28 strictly correlated electrons in a harmonic dot

In the continuous plane, 28 electrons have the angle-averaged density ρ of oscillator orbitals of unit length, with four internal states. By radial nodes and angular momentum, the occupations are 4 in (0, 0), 8 in (0, 1), 8 in (0, 2), 4 in (1, 0) and 4 in (0, 3). Pairs at distance d repel with w = 1/d. V is the least mean repulsion of any plan, a joint distribution of the 28 positions with density ρ.

Bounds on V are rounded outwards (lower ones down, upper ones up), and percentages come from the printed numbers unless stated otherwise.

A first bound uses only ∫r²ρ = 4·1 + 8·2 + 8·3 + 4·3 + 4·4 = 72. As Σ_{i<j} d² = 28Σ|r_i|² − |Σr_i|², the mean d² of the 378 pairs is at most (2/27)·72 ≈ 5.33, and since w is falling and convex in d², V is at least 378 times w at that d²: V ≥ 163.

Upper bounds. The mean number N(r) within r is 1, 2, … at r = 0.364, 0.529, 0.661, 0.775, 0.876, 0.965, 1.05, 1.12, 1.19, 1.25, 1.32, 1.38, 1.43, 1.49, 1.55, 1.60, 1.66, 1.72, 1.78, 1.84, 1.91, 1.98, 2.05, 2.14, 2.25, 2.38, 2.59. Cut ρ into 2800 thin annuli of equal weight, deal them into 100 equally likely configurations, optimize each one's angles and rotate it at random. Placing electrons at N(r) = t, 1 + t, 2 + t, … for 0 < t < 1 gives V ≤ 227.898, the zigzag t, 2 − t, 2 + t, 4 − t, 4 + t, … gives 227.766, and annealing the deal gives 227.530 (18 s).

Lower bounds. Suppose w ≥ g = u(r) + u(r′) + Σ_{l≤L} K_l(r, r′) cos lθ at all radii and mutual angles θ, where each kernel K_l is positive semidefinite. Summed over all pairs and self-pairs, its term is a sum of squared multipole moments, which average at least those of ρ (zero for l > 0). So V ≥ 27∫ρu + ½∬ρρK₀ − ½Σ∫ρK_l(r, r). A semidefinite program finds g in 22 radial splines, and interval arithmetic checks it everywhere, lowering it slightly where needed. Gaps to the best plan are relative to its repulsion:
L | unknowns | V ≥ | gap | time | g at r = r′ = 1.5
0 | 253 | 142.055 | 38% | 4 s | 0.333
1 | 506 | 186.248 | 18% | 8 s | 0.471 + 0.225 cos θ
2 | 759 | 205.531 | 9.7% | 9 s | 0.554 + 0.344 cos θ + 0.123 cos 2θ
3 | 1012 | 215.364 | 5.3% | 7 s | 0.611 + 0.429 cos θ + 0.194 cos 2θ + 0.075 cos 3θ
4 | 1265 | 220.742 | 3.0% | 14 s | 0.655 + 0.499 cos θ + 0.253 cos 2θ + 0.124 cos 3θ + 0.049 cos 4θ
6 | 1771 | 225.485 | 0.90% | 16 s | 0.715 + 0.599 cos θ + 0.340 cos 2θ + 0.199 cos 3θ + 0.112 cos 4θ + 0.057 cos 5θ + 0.022 cos 6θ
8 | 2277 | 226.936 | 0.26% | 21 s | 0.750 + 0.661 cos θ + 0.394 cos 2θ + 0.247 cos 3θ + 0.153 cos 4θ + 0.091 cos 5θ + 0.051 cos 6θ + 0.025 cos 7θ + 0.009 cos 8θ
12 | 3289 | 227.334 | 0.086% | 49 s | 0.771 + 0.698 cos θ + 0.427 cos 2θ + 0.276 cos 3θ + 0.179 cos 4θ + 0.114 cos 5θ + 0.070 cos 6θ + 0.041 cos 7θ + 0.022 cos 8θ + 0.011 cos 9θ + 0.004 cos 10θ + 0.001 cos 11θ
Terms of g under 0.0005 in size are left out.

So 227.334 ≤ V ≤ 227.530. What follows is uncertified. In the best plan, multipole fluctuations account for 3% of the unrounded gap (l = 1), 3% (l = 2), 3% (l = 3) and 2% (l = 5). The rest is any other l, w − g on the plan's pairs, and discretization.

The bound's derivative approximates the Kantorovich potential v = δV/δρ; a trap −v would balance the repulsion. The last three columns are averages over the best plan, for an electron at r and for the count within r:
r | N(r) | ρ | v − v(3) | r² × outward force | distance to nearest neighbour | count's variance
0.16 | 0.20 | 2.5 | 12.7 | 0.03 | 0.69 | 0.2
0.28 | 0.60 | 2.4 | 12.6 | 0.12 | 0.65 | 0.2
0.73 | 3.59 | 1.9 | 11.6 | 1.60 | 0.72 | 0.3
1 | 6.42 | 2.0 | 10.7 | 3.74 | 0.73 | 0.4
1.2 | 9.16 | 2.0 | 9.85 | 6.77 | 0.72 | 1.3
1.4 | 12.42 | 2.0 | 8.82 | 11.09 | 0.74 | 0.9
1.6 | 15.95 | 1.8 | 7.60 | 16.45 | 0.75 | 1.0
1.7 | 17.70 | 1.6 | 6.94 | 19.60 | 0.75 | 0.4
1.9 | 20.92 | 1.2 | 5.57 | 24.68 | 0.79 | 1.3
2.2 | 24.56 | 0.68 | 3.65 | 28.68 | 0.92 | 0.3
2.7 | 27.34 | 0.15 | 1.13 | 30.60 | 1.2 | 0.4
3 | 27.81 | 0.045 | 0 | 30.46 | 1.4 | 0.2

How closely the rounded series for g follow w at r = r′ = 1.5 (rounded and not yet lowered, they can slightly exceed it):
θ | w | L = 1 | L = 2 | L = 4 | L = 12
15° | 2.554 | 0.688 | 0.993 | 1.468 | 2.095
30° | 1.288 | 0.666 | 0.913 | 1.189 | 1.287
45° | 0.871 | 0.630 | 0.797 | 0.871 | 0.868
60° | 0.667 | 0.584 | 0.665 | 0.630 | 0.665
75° | 0.548 | 0.529 | 0.537 | 0.502 | 0.547
90° | 0.471 | 0.471 | 0.431 | 0.451 | 0.471
105° | 0.420 | 0.413 | 0.358 | 0.419 | 0.420
120° | 0.385 | 0.359 | 0.321 | 0.379 | 0.385
150° | 0.345 | 0.276 | 0.318 | 0.325 | 0.345
180° | 0.333 | 0.246 | 0.333 | 0.334 | 0.332

Each program's dual is a relaxed pair distribution. In any plan 28 + 2⟨Σ_{i<j} cos lθ⟩ is a mean square, but these distributions need to keep it nonnegative only for l ≤ L:
l | L = 1 | L = 2 | L = 4 | L = 12 | plan
1 | 0.1 | 0.2 | 0.2 | 0.2 | 0.4
2 | −719 | 0.4 | 0.5 | 1.2 | 1.0
3 | 107 | −703 | 3 | 0.7 | 1.6
4 | 757 | 123 | 1.1 | 4 | 2.3
5 | −100 | 84 | −630 | 9 | 12
6 | −671 | 717 | 149 | 5 | 4